Certified bond orders and charges of benzothiophene in the Hubbard model

The molecule is C₈H₆S, with the SMILES c1ccc2sccc2c1. Its nine heavy atoms, numbered in that order, have one π orbital each, and the 10 bonds are 1–2–…–9, 1–9 and 4–8. The Hamiltonian is H = −t Σ hᵢⱼ + Σ εᵢnᵢ + U Σ nᵢ↑nᵢ↓, where hᵢⱼ = Σσ (c†ᵢσ cⱼσ + h.c.) hops along a bond. Here t = 1 and U = 2, so energies are in units of t. The site energy εᵢ is −2 on sulfur 5, and 0 elsewhere.

Consider the lowest state of this finite lattice model with 10 π electrons and total spin S = Sᶻ = 0, or the equal mixture if there are several. We bound its expectation values of 12 local operators X, such as h₆₇, n₅, n₉↑n₉↓ and S₆·S₇. A bond's order is ⟨hᵢⱼ⟩/2.

Bounds are rounded outwards (lower ones down, upper ones up). Ratios and percentages come from the printed numbers.

The Hückel levels are −2.939, −1.890, −1.342, −0.864, −0.600, 0.847, 1.147, 1.483 and 2.157, so 10 free electrons close a shell below a gap of 1.447. Atom by atom, the frontier orbitals are (0.04, −0.38, −0.27, 0.21, 0.20, −0.50, −0.50, 0.20, 0.40) at −0.600 and (0.14, 0.37, −0.45, 0.01, 0.17, −0.48, 0.24, 0.28, −0.49) at 0.847. A Lanczos vector of spin 0 over 15,876 determinants shows that the lowest singlet has ⟨H⟩ ≤ −10.0355, against −9.5070 for the best determinant found, a correlation energy of 0.5285. So that singlet's ⟨X⟩ lies between the least and greatest values over all moments that obey its ceiling on ⟨H⟩, make ⟨A†B⟩ a positive semidefinite matrix, and have ⟨A†Z⟩ = 0 for Z = Σnᵢ − 10 and the total Sᶻ and S⁺. They are also invariant under spin rotations. A and B run over 1, cᵢσ, nᵢ, nᵢ↑nᵢ↓, cᵢ↑cᵢ↓ and the spins Sᵢ and the families below, together with adjoints, spin-rotated images and i ↔ j.

level | added | moments | ⟨H⟩ ≥ | room under the ceiling | room/correlation energy | seconds for all X
1 | nᵢ↓cᵢ↑ on the 9 atoms | 378 | −10.3128 | 0.2773 | 52% | 5.4
2 | Sᶻᵢcⱼ↑ + S⁻ᵢcⱼ↓ on the 10 bonds | 825 | −10.1563 | 0.1208 | 23% | 24
3 | c†ᵢσ cⱼσ′ and cᵢσ cⱼσ′ on the 10 bonds; c†ⱼ↓cᵢ↑cᵢ↓ on the 10 bonds | 1948 | −10.1282 | 0.0927 | 18% | 140
4 | stationarity conditions, ⟨[H, A†B]⟩ = 0, true of any eigenstate, for A and B of the form cᵢ↑ or nᵢ↓cᵢ↑ | 2036 | −10.1264 | 0.0909 | 17% | 160

Each end of each interval on ⟨X⟩ has its own verified certificate.

X | free electrons | level 1 | level 2 | level 3 | level 4 | trial state
h₁₂ | 1.260 | [0.51, 1.69] | [0.75, 1.54] | [0.817, 1.496] | [0.961, 1.353] | 1.173
h₁₉ | 1.409 | [0.63, 1.77] | [0.91, 1.65] | [0.979, 1.611] | [1.119, 1.491] | 1.350
h₂₃ | 1.388 | [0.61, 1.76] | [0.90, 1.64] | [0.966, 1.600] | [1.109, 1.476] | 1.340
h₄₅ | 0.760 | [0.27, 1.36] | [0.50, 1.20] | [0.548, 1.159] | [0.727, 0.981] | 0.862
h₆₇ | 1.623 | [0.76, 1.83] | [1.09, 1.74] | [1.151, 1.710] | [1.283, 1.580] | 1.492
h₆₇ − h₄₅ | 0.863 | [−0.25, 1.31] | [0.08, 1.08] | [0.160, 1.022] | [0.374, 0.787] | 0.630
n₄ | 0.988 | [0.67, 1.38] | [0.79, 1.26] | [0.818, 1.223] | [0.958, 1.079] | 1.020
n₅ | 1.752 | [1.30, 1.91] | [1.43, 1.84] | [1.466, 1.820] | [1.587, 1.720] | 1.665
n₅↑n₅↓ | 0.768 | [0.34, 0.92] | [0.47, 0.85] | [0.499, 0.825] | [0.603, 0.735] | 0.682
n₉↑n₉↓ | 0.260 | [0.01, 0.45] | [0.06, 0.35] | [0.075, 0.326] | [0.141, 0.251] | 0.192
S₄·S₅ | −0.054 | [−0.50, 0.50] | [−0.22, 0.01] | [−0.192, −0.006] | [−0.153, −0.030] | −0.083
S₆·S₇ | −0.247 | [−0.66, 0.66] | [−0.49, −0.16] | [−0.462, −0.190] | [−0.388, −0.244] | −0.331

Level 2 proves that bond 6–7 has a higher order than 4–5. Level 4 proves that the interaction lowers ⟨n₉↑n₉↓⟩. No level proves that the interaction lowers ⟨S₆·S₇⟩ or that atom 4 has a negative π charge, as in the trial state. Subtracting level 4's intervals of h₆₇ and h₄₅ would give [0.302, 0.853], 1.33 times as wide as bounding the difference itself. Stationarity narrows the intervals by 34% for S₄·S₅ up to 70% for n₄.

A worse trial state raises the ceiling. At level 3 the interval for h₄₅ then grows like this:

ceiling raised by | room | interval | width/√room
0 | 0.0927 | [0.548, 1.159] | 2.0
0.09 | 0.1827 | [0.411, 1.270] | 2.0
0.3 | 0.3927 | [0.180, 1.439] | 2.0
1 | 1.0927 | [−0.338, 1.746] | 2.0

From the first row to the third, the width goes as the room to the power 0.50, near the ½ expected if the least energy at fixed ⟨X⟩ is quadratic in ⟨X⟩.